Two strictly correlated electrons in a triple dot

In continuous three-dimensional space, the density ρ is a sum of normalized Gaussians ∝ exp(−a|r − R|²) with centres R on the z axis: weight 0.8 with a = 1 at z = 0, weight 0.4 with a = 0.5 at z = 3 and weight 0.8 with a = 4 at z = 4.5. At distance d the two electrons repel with 1/d. V is the least mean repulsion of any plan, a joint distribution of their positions with density ρ.

Bounds on V are rounded outwards (lower ones down, upper ones up). Percentages come from the printed numbers.

Let s be the distance from the z axis. Each electron has ⟨z⟩ = 2.4, a variance of 4.59 in z, and ⟨s²⟩ = 0.900. The mean d² is at most 4(4.59 + 0.900), which would need a fixed centre of mass. As 1/d is falling and convex in d², V ≥ 0.2133, which misses by 7.2% of V (in percentages, the best upper bound below stands for V). Independent electrons would repel by 0.619 (uncertified).

Putting them on opposite sides of the axis keeps ρ and maximizes d² = (z − z′)² + (s + s′)², which leaves a transport problem in the half-plane of (z, s). On a mesh, a plan that pairs cells gives an upper bound. A bilinear Kantorovich potential with u(r) + u(r′) ≤ 1/d everywhere gives V ≥ ∫ρu. Both allow for the curvature of 1/d, at most 2/d³, inside the cells, and for the density beyond the mesh.
cells | V ≥ | V ≤ | gap/V | time
18×6 | 0.2086 | 0.2325 | 10% | 0.2 s
30×10 | 0.2251 | 0.2306 | 2.4% | 0.3 s
48×16 | 0.22856 | 0.23003 | 0.64% | 1 s
72×24 | 0.22927 | 0.22984 | 0.25% | 9 s
108×36 | 0.229507 | 0.229754 | 0.11% | 95 s

Moving the dots, with their shapes fixed (72×24 cells):
centres | V ≥ | V ≤
0, 0.75, 1.125 | 0.4532 | 0.4553
0, 1.5, 2.25 | 0.3550 | 0.3563
0, 4.5, 6.75 | 0.1698 | 0.1703

The rest is uncertified, from the finest mesh. For an electron at a given z, the table has the density per unit length, the mean number to its left, its partner's mean position and distance, u on and off the axis, and half the Hartree potential on the axis, which an independent partner would give. Only the potentials' slopes are comparable.
z | per length | number to the left | partner's z | distance | u, s = 0 | u, s = 0.8 | ½v_H
−1 | 0.17 | 0.06 | 3.9 | 5.1 | 0.009 | 0.005 | 0.46
−0.5 | 0.35 | 0.19 | 4.2 | 4.9 | 0.029 | 0.025 | 0.55
0 | 0.45 | 0.40 | 4.4 | 4.7 | 0.051 | 0.046 | 0.61
0.5 | 0.36 | 0.61 | 4.6 | 4.4 | 0.076 | 0.070 | 0.60
1 | 0.19 | 0.75 | 4.8 | 4.1 | 0.104 | 0.096 | 0.55
1.5 | 0.10 | 0.81 | 4.8 | 3.8 | 0.137 | 0.126 | 0.51
2 | 0.11 | 0.86 | 4.7 | 3.5 | 0.177 | 0.162 | 0.50
2.5 | 0.14 | 0.92 | 4.5 | 3.4 | 0.225 | 0.201 | 0.51
3 | 0.16 | 1.00 | 2.0 | 3.9 | 0.229 | 0.217 | 0.56
3.5 | 0.16 | 1.08 | 1.0 | 4.2 | 0.209 | 0.200 | 0.67
4 | 0.43 | 1.20 | −0.2 | 4.8 | 0.191 | 0.182 | 0.91
4.5 | 0.95 | 1.57 | 0.2 | 4.5 | 0.171 | 0.161 | 1.11
5 | 0.35 | 1.93 | 1.3 | 3.9 | 0.146 | 0.132 | 0.85

The plan has a correlation coefficient of −0.81 along the axis and −0.80 across it. Its mean d² is 19.831, against the limit of 22.0, and d has mean 4.4224 and spread 0.52. With 1.12 electrons below z = 3.75, both lie on one side of it with probability 0.12; the least possible is 0.12, and independence gives 0.51.